Delsarte–Yudin and Cohn–Woo three-point bounds for 79 particles on the sphere S¹⁴ with the Gaussian core exp(−2.5r²)

N = 79 classical particles lie on the unit sphere in ℝ¹⁵, and r is the chord between two. The energy E sums exp(−2.5r²) over all 3081 pairs, and E₀ is its minimum.

Bounds are rounded outwards (lower ones down, upper ones up). The percentages that pairs and triples leave or close come from the printed bounds.

With t = x·y = 1 − r²/2, a pair has f(t) = exp(5t − 5). The zonal polynomials of S¹⁴ are P₁ = t, P₂ = (15t² − 1)/14, P₃ = (17t³ − 3t)/14, P₄ = (323t⁴ − 102t² + 3)/224, … By the addition theorem, each structure factor S_k = 1 + (2/79) Σ_pairs P_k(t) is a sum of squares. For h = Σ c_k P_k,
E = 3120.5 c₀ − 39.5 h(1) + Σ_pairs (f − h) + 39.5 Σ_(k≥1) c_k S_k,
so E₀ ≥ 3120.5 c₀ − 39.5 h(1) if h ≤ f and c₁, c₂, … ≥ 0.

Where should h touch f? The uniform moments are ⟨t^j⟩ = 0, 1/15, 0, 1/85, … If S₁ to S_m vanished, a particle's 78 partners would have Σ t^j = 79⟨t^j⟩ − 1 = −1, 64/15, −1, −6/85, … up to j = m. Rule m, the Gauss or Radau quadrature for these sums, puts w partners at each root t of a polynomial. As f's derivatives are nonnegative, its Hermite interpolant there is an h ≤ f. Each has c_k ≥ 0, and proves E₀ ≥ 39.5 Σ w f. The last column is the rule's own 1 + Σ w P_(m+1)(t), which no real configuration can make negative. All entries are calculated from the unrounded t and w.
m | polynomial | t (w) | f(t) | lower bound | S_(m+1)
1 | 78t + 1 | −0.013 (78) | 0.006320 | 19.4 | −4.6
2 | (t + 1)(165t − 7) | −1 (4.13), 0.042 (73.87) | 4.540×10⁻⁵, 0.008330 | 24.31 | −3.8
3 | 135t² + 30t − 7 | −0.364 (23.87), 0.142 (54.13) | 0.001089, 0.01372 | 30.367 | 0.74
At m = 4 the rule needs w = −1.3 at t = −1. Rule 3 has S₅ = 1.5, S₆ = 1.1, S₇ = 0.80, S₈ = 0.99, S₉ = 1.1, and nothing negative up to k = 16, so by duality those degrees add nothing.

For an explicit h of degree 3, round the nodes to −0.35, −0.35, 0.15, 0.15 (doubled where h is tangent). Calculated unrounded and shown to 6 decimals, f's divided differences are
order 0: 0.001171, 0.001171, 0.014264, 0.014264
order 1: 0.005854, 0.026187, 0.071321
order 2: 0.040665, 0.090269
order 3: 0.099209
h = 0.001171 + 0.005854(t + 0.35) + 0.040665(t + 0.35)² + 0.099209(t + 0.35)²(t − 0.15)
= 0.006378 + 0.036056t + 0.095229t² + 0.099209t³
= 0.012727 + 0.053563 P₁ + 0.088881 P₂ + 0.081701 P₃.
Here f − h = (t + 0.35)²(t − 0.15)² f⁽⁴⁾(ξ)/24 ≥ 0, h(1) = 0.236872 and E₀ ≥ 30.35.

Could real particles follow rule 3? Call its shells A, B. The polynomials ℓ_a = Σ ℓ_ak P_k that are 1 on shell a and 0 on the others are 0.2807 − 1.9734 P₁, 0.7193 + 1.9734 P₁. Sums of their products would be uniform averages, so a pair in shell c, at t, would carry 79 Σ ℓ_ak ℓ_bk P_k(t)/n_k − ℓ_a(1)δ_bc − ℓ_b(1)δ_ac triangles with the other sides a and b, where n_k = 1, 15 counts harmonics. The table uses the unrounded t and ℓ.
ab on c | Gram determinant | count
AA on A | 0.505 | 2.136
AB on A | 0.752 | 20.735
BB on A | 0.812 | 33.395
AA on B | 0.752 | 9.144
AB on B | 0.812 | 14.727
BB on B | 0.945 | 38.402
The counts aren't all integers. About one particle, each of its B partners would see others at azimuthal cosines −0.393 (×14.727), 0.125 (×38.402), so (from the unrounded values) their structure factors on S¹³ would start 0, 0, 0.22, 0.94, 1.43, 1.

For three distinct particles x, y, z let u = x·y, v = x·z, p = y·z − uv and q = (1 − u²)(1 − v²). The zonal polynomials of the azimuths about x become Q₀ = 1, Q₁ = p, Q₂ = (14p² − q)/13, Q₃ = (16p³ − 3pq)/13, Q₄ = (96p⁴ − 32p²q + q²)/65, Q₅ = (24p⁵ − 12p³q + pq²)/13, … Averaged over triples, M_k[i, j] = 77⟨u^i v^j Q_k⟩ + ⟨u^(i+j) (1 − u²)^k⟩ is positive semidefinite, by the same addition theorem, and the Gram determinant requires q ≥ p². A semidefinite program adds this up to total degree D, and interval arithmetic verifies its bound.
D | moments | nearest shells t (w) with w > 0.06, uncertified | lower bound | seconds
6 | 22 | −0.36 (23.9), 0.14 (54.1) | no gain | 0.1
8 | 40 | −0.36 (23.9), 0.14 (54.1) | no gain | 0.2
10 | 66 | −0.36 (23.9), 0.14 (54.1) | no gain | 0.4
12 | 101 | −0.36 (23.9), 0.14 (54.1) | no gain | 1.0

The best of 1000 numerical descents has, numerically, 31 kinds of site, with t from −0.515 to 0.300. Its verified energy gives 30.367 ≤ E₀ ≤ 30.780. Random positions average 46.05, so the correlation energy (the amount that the upper bound saves) is 15.27. Pairs alone leave 2.7% of the correlation energy. Triples close 0% of that at D = 6, 0% at D = 8, 0% at D = 10 and 0% at D = 12, leaving 2.7%.